The saturation field of a spin-(½, 1, 1) Heisenberg strip with three sites, one triangle and one pentagon per cell

Each cell n ∈ ℤ has spins aₙ, bₙ and cₙ of lengths ½, 1 and 1 (ħ = 1), and

H = H₀ − h Sᶻ_total, with H₀ = Σₙ [aₙ·bₙ + aₙ·cₙ + bₙ·cₙ + bₙ·aₙ₊₁ + cₙ·aₙ₊₂].

Bracket h_sat, the least h at which the polarized state is a ground state.

Upper bounds are rounded up, after adding a tiny safety margin.

The polarized state has ⟨H₀⟩ = 4 × 1/2 + 1 = 3 per cell. A magnon (one spin lowered by a step) of momentum k costs an eigenvalue of h + T, where the Hermitian matrix T has

T_aa = −4, T_bb = −2, T_cc = −2, T_ab = 0.5√2 (1 + e^(−ik)), T_ac = 0.5√2 (1 + e^(−2ik)), T_bc = 1.

With u = cos k, det(h + T) = h³ − 8h² − 2u²h − uh + 18h + 6u² + 4u − 10. This is h(h − 3)(h − 5) at k = 0 and h³ − 8h² + 17h − 8 at k = π. Over all k, the largest root in h occurs at k = 0. Below it a magnon lowers the energy, so h_sat ≥ h₁ = 5, where det(h + T) = −4(u − 1)(u + 1.25).

For each spin let ν = s − Sᶻ and β = S⁺/√(2s). Then, summing the quadratic form over sites, H = const + β†(h + T)β + V, with

V = Σₙ [ν(aₙ)ν(bₙ) + ν(aₙ)ν(cₙ) + ν(bₙ)ν(cₙ) + ν(bₙ)ν(aₙ₊₁) + ν(cₙ)ν(aₙ₊₂) + (h − 2) ν(bₙ)(ν(bₙ) − 1)/2 + (h − 2) ν(cₙ)(ν(cₙ) − 1)/2].

At h = 5, with |A|² = A†A, β†(h + T)β = Σₙ [(1/6) |a⁺ₙ + 3b⁺ₙ + c⁺ₙ + a⁺ₙ₊₁|² + (1/48) |2a⁺ₙ + 8c⁺ₙ − a⁺ₙ₊₁ + 3a⁺ₙ₊₂|² + (1/16) |a⁺ₙ − a⁺ₙ₊₁|² + (1/8) |a⁺ₙ − a⁺ₙ₊₂|²]. Every part is nonnegative at h₁, so h_sat = h₁ exactly.

For comparison, H is the sum of the translates of

K = a₂·b₂ + a₂·c₂ + b₂·c₂ + b₂·a₃ + c₁·a₃ − h[(1/2) (aᶻ₂ + aᶻ₃ + cᶻ₁ + cᶻ₂) + bᶻ₂],

whose polarized state lies below all its states with 1, 2, 3 and 4 magnons beyond h ≈ 5.00000, 4.905, 4.033 and 2.925 respectively (no larger number needs more than the highest of these), so h_sat ≤ 5.00001.

With coupling g on cₙ·aₙ₊₂, the cluster b₁…b₃ confirms each h₁ as h_sat to 0.00001:

g | h₁ | reached at
−1 | (5 + √5)/2 ≈ 3.6180 | k = 0
0.25 | (55 + √145)/16 ≈ 4.1901 | k = 0
0.5 | (29 + √41)/8 ≈ 4.4254 | k = 0
1.5 | (35 + √105)/8 ≈ 5.6559 | k = 0
2 | (19 + √41)/4 ≈ 6.3508 | k = 0
3 | (11 + √21)/2 ≈ 7.7913 | k = 0